Casimir bounds for Ni₁₀Cr₂ as a 12-site fragment of the triangular lattice

Sites 1, 2, 4…9, 11, 12 are Ni²⁺ (s = 1); sites 3, 10 are Cr³⁺ (s = 3/2). H = Σ J Sᵢ·Sⱼ over 21 bonds (model values, cm⁻¹):
J = 16 on 1–3, 10–12
J = 12 on 2–3, 2–4, 3–5, 3–6, 4–5, 4–7, 4–8, 5–9, 6–9, 7–10, 8–9, 8–10, 9–11, 10–11
J = 8 on 2–5, 5–6, 5–8, 7–8, 8–11
Bound E₀, the lowest of its 944,784 energies, by splitting H into solvable pieces.

Bounds are rounded outwards (lower ones down, upper ones up). Gaps, the slack and its shares come from the printed numbers.

If H is a sum of pieces, E₀ is at least the sum of their lowest eigenvalues. S(A) sums the spins on the sites A, so S(A)² = Σ s(s+1) + 2Σ Sᵢ·Sⱼ. Two such spins of sizes a and b, coupled to c (written a ⊗ b → c), have S(A)·S(B) = [c(c+1) − a(a+1) − b(b+1)]/2. Images are under the 4 symmetries generated by (2 6)(4 9)(7 11) and (1 12)(2 7)(3 10)(5 8)(6 11).

Minimizing each bond, E₀ ≥ −2×16×1×(3/2 + 1) − 6×12×1×(3/2 + 1) − 8×12×1×(1 + 1) − 5×8×1×(1 + 1) = −532. That would need S₅·S(2,3,4,6,8,9) = −5×2 − 2.5 = −12.5, below its minimum −7.5.

A star is a site with some of its neighbours. A linear program shares the couplings among stars:
  4 S₅·S(2,3,4,6,8,9) ≥ −4×1×(13/2 + 1) = −30; likewise S₈·S(4,5,7,9,10,11)
  8 S₃·S(1,2,5,6) ≥ −8×(3/2)×(4 + 1) = −60; likewise S₁₀·S(7,8,11,12)
  8 S₄·S(2,5,7,8) ≥ −8×1×(4 + 1) = −40; likewise S₉·S(5,6,8,11)
  4 S₂·S(3,4,5) ≥ −4×1×(7/2 + 1) = −18; likewise S₆·S(3,5,9), S₇·S(4,8,10) and S₁₁·S(8,9,10)
  8 S₁·S₃ ≥ −8×1×(3/2 + 1) = −20; likewise S₁₀·S₁₂
Pairs in several pieces get their full J: 2×8 = 16 on 1–3; 8 + 4 = 12 on 2–3, 2–4, 3–5, 4–5; 2×4 = 8 on 2–5, 5–8 (and pairs equivalent by symmetry). So E₀ ≥ −2×30 − 2×60 − 2×40 − 4×18 − 2×20 = −372. No weights do better: ⟨Sᵢ·Sⱼ⟩ = −2.5 on 1–3, 10–12; −1.625 on 2–3, 3–6, 7–10, 10–11; −1.5 on 2–4, 4–7, 6–9, 9–11; −1.375 on 2–5, 5–6, 7–8, 8–11; −1.75 on 3–5, 8–10; −1 on 4–5, 4–8, 5–8, 5–9, 8–9 obeys all such inequalities at this energy. But it makes S(2,3,5)² = 7.75 + 2×(−1.625 − 1.375 − 1.75) = −1.75, below its minimum 0.75.

Adding triangles:
  2 S₄·S(2,5,7,8) ≥ −2×1×(4 + 1) = −10; likewise S₉·S(5,6,8,11)
  6 S₃·S(1,2,6) ≥ −6×(3/2)×(3 + 1) = −36; likewise S₁₀·S(7,11,12)
  4 S₄·S(2,5,7) ≥ −4×1×(3 + 1) = −16; likewise S₄·S(2,7,8), S₉·S(5,6,11) and S₉·S(6,8,11)
  3 S(2,3,5)² ≥ 3×(1/2)×(3/2) = 2.25; likewise S(3,5,6)², S(7,8,10)² and S(8,10,11)²
  S(2,4,5)² ≥ 0; likewise S(4,7,8)², S(5,6,9)² and S(8,9,11)²
  2 S(4,5,8)² ≥ 0; likewise S(5,8,9)²
  10 S₁·S₃ ≥ −10×1×(3/2 + 1) = −25; likewise S₁₀·S₁₂
Pairs in several pieces get their full J: 10 + 6 = 16 on 1–3; 2×6 = 12 on 2–3, 3–5; 2×4 + 2×2 = 12 on 2–4, 4–5; 6 + 2 = 8 on 2–5; 2×4 = 8 on 5–8 (and pairs equivalent by symmetry). Subtract the squares' s(s+1) terms, 48×2 + 12×3.75 = 141. So E₀ ≥ −2×10 − 2×36 − 4×16 + 4×2.25 − 2×25 − 141 = −338. Bicliques such as S(2,5)·S(3,4) gain nothing.

S(A)², S(B)² and S(A)·S(B) commute, so mixed pieces are solvable too, bonded or not:
  −0.8 S(2,5,6)·S(7,8,11) + 0.3 S(2,5,6)² + 0.3 S(7,8,11)² is least at 3 ⊗ 3 → 6: −0.8×9 + 0.3×12 + 0.3×12 = 0
  −1.4 S(2,11)·S(5,6,7,8) + 0.05 S(2,11)² + 0.35 S(5,6,7,8)² is least at 2 ⊗ 4 → 6: −1.4×8 + 0.05×6 + 0.35×20 = −3.9 [2 images]
  12 S₃·S(1,2,5,6) + 2.25 S(1,2,5,6)² is least at 3/2 ⊗ 4 → 5/2: 12×(−7.5) + 2.25×20 = −45 [2 images]
  12 S₄·S(2,5,7,8) + 1.8 S(2,5,7,8)² is least at 1 ⊗ 3 → 2: 12×(−4) + 1.8×12 = −26.4 [2 images]
  −4.5 S₁·S₂ ≥ −4.5×1×1 = −4.5; likewise S₁·S₆, S₇·S₁₂ and S₁₁·S₁₂
  4 S₁·S₃ ≥ −4×1×(3/2 + 1) = −10; likewise S₁₀·S₁₂
  −4.5 S₁·S₅ ≥ −4.5×1×1 = −4.5; likewise S₈·S₁₂
  −2.3 S₂·S₆ ≥ −2.3×1×1 = −2.3; likewise S₇·S₁₁
  −2.1 S₂·S₈ ≥ −2.1×1×1 = −2.1; likewise S₅·S₇, S₅·S₁₁ and S₆·S₈
  0.2 S₅·S₈ ≥ −0.2×1×(1 + 1) = −0.4
Pairs in several pieces get their full J: 4.5 − 4.5 = 0 on 1–2, 1–5; 12 + 4 = 16 on 1–3; 4.5 + 3.6 + 0.7 + 0.6 − 1.4 = 8 on 2–5; 4.5 + 0.6 − 2×1.4 − 2.3 = 0 on 2–6; 3.6 − 0.8 − 2×1.4 = 0 on 2–7; 3.6 + 0.7 − 0.8 − 1.4 − 2.1 = 0 on 2–8; 0.7 + 0.1 − 0.8 = 0 on 2–11; 2×3.6 + 2×0.7 + 0.2 − 0.8 = 8 on 5–8 (and pairs equivalent by symmetry). Subtract the squares' s(s+1) terms, 37.2×2 = 74.4. So E₀ ≥ −2×3.9 − 2×45 − 2×26.4 − 4×4.5 − 2×10 − 2×4.5 − 2×2.3 − 4×2.1 − 0.4 − 74.4 = −285.4.

Any state's mean energy bounds E₀ from above. A collinear state with 3, 4, 9, 10 down frustrates 2–5, 5–6, 5–8, 7–8, 8–11 and gives −2×24 − 6×18 − 8×12 + 5×8 = −212. In a coupled state Sᵢ acts as gᵢS(A) (projection theorem), with g = 1 at first. Joining A to B adds the energy K times the product S(A)·S(B), where K = Σ J gᵢgⱼ over the bonds between them:
  Align S(1,2,5,6) to 4: g = 1/4, inner bonds 2×8×1 = 16.
  Align S(4,9) to 2: g = 1/2.
  Align S(7,8,11,12) to 4: g = 1/4, inner bonds 2×8×1 = 16.
  S(1,2,5,6) with S₃, 4 ⊗ 3/2 → 5/2: product (8.75 − 20 − 3.75)/2 = −7.5, K = 16×(1/4) + 3×12×(1/4) = 13, energy −97.5; g scales by (20 − 7.5)/8.75 = 10/7 and −3/7.
  S(7,8,11,12) with S₁₀, 4 ⊗ 3/2 → 5/2: product (8.75 − 20 − 3.75)/2 = −7.5, K = 3×12×(1/4) + 16×(1/4) = 13, energy −97.5; g scales by (20 − 7.5)/8.75 = 10/7 and −3/7.
  S(1,2,3,5,6) with S(7,8,10,11,12), 5/2 ⊗ 5/2 → 5: product (30 − 8.75 − 8.75)/2 = 6.25, K = 8×(5/14)×(5/14) = 50/49, energy 625/98; g scales by 1/2 and 1/2.
  S(1,2,3,5,6,7,8,10,11,12) with S(4,9), 5 ⊗ 2 → 3: product (12 − 30 − 6)/2 = −12, K = 8×12×(5/28)×(1/2) = 60/7, energy −720/7.
So E₀ ≤ 2×16 − 2×97.5 + 625/98 − 720/7 = −25429/98, with S = 3.

method | certified E₀ | relative gap to −269.83
21 bonds | ≥ −532.00 | 97.2%
+ 174 stars | ≥ −372.00 | 38%
+ 10 triangles | ≥ −338.00 | 25%
+ 11 bicliques | ≥ −338.00 | 25%
22 pieces as above | ≥ −285.40 | 5.8%
best mixed pieces found on pairs, ≤ 6 connected sites, stars or bicliques (0.2 s) | ≥ −284.33 | 5.4%
SDP, ⟨O†O⟩ ≥ 0 for O linear in the spins (24 moments, <0.1 s) | ≥ −396.82 | 47%
SDP, O quadratic (651 moments, 0.7 s) | ≥ −271.43 | 0.59%
collinear | ≤ −212.00 | 21%
coupled | ≤ −259.47 | 3.8%
matrix-product state (80 multiplets kept, S = 3, 0.9 s) | ≤ −269.83 | 0

Uncertified ⟨Sᵢ·Sⱼ⟩, averaged over images, in the matrix-product state (coupled state in brackets): −2.05 (−1.88) on 1–3, −1.77 (−1.88) on 2–3, −1.21 (−1.07) on 2–4, 0.96 (1.00) on 2–5, −1.75 (−1.88) on 3–5, −1.19 (−1.07) on 4–5, 0.88 (0.80) on 5–8. The last split's slack, −269.83 + 285.4 = 15.57, divides among its pieces by how far their means in that state (from unrounded correlations) exceed their minima:
piece | mean | minimum | share with images
12 S₄·S(2,5,7,8) + 1.8 S(2,5,7,8)² | −23.78 | −26.4 | 34%
4 S₁·S₃ | −8.2 | −10 | 23%
−2.1 S₂·S₈ | −1.78 | −2.1 | 8%
12 S₃·S(1,2,5,6) + 2.25 S(1,2,5,6)² | −44.38 | −45 | 8%
−1.4 S(2,11)·S(5,6,7,8) + 0.05 S(2,11)² + 0.35 S(5,6,7,8)² | −3.36 | −3.9 | 7%
−0.8 S(2,5,6)·S(7,8,11) + 0.3 S(2,5,6)² + 0.3 S(7,8,11)² | 0.86 | 0 | 6%
−4.5 S₁·S₂ | −4.32 | −4.5 | 5%
−4.5 S₁·S₅ | −4.18 | −4.5 | 4%
0.2 S₅·S₈ | 0.18 | −0.4 | 4%
−2.3 S₂·S₆ | −2.15 | −2.3 | 2%
Rounding makes the shares total 101%.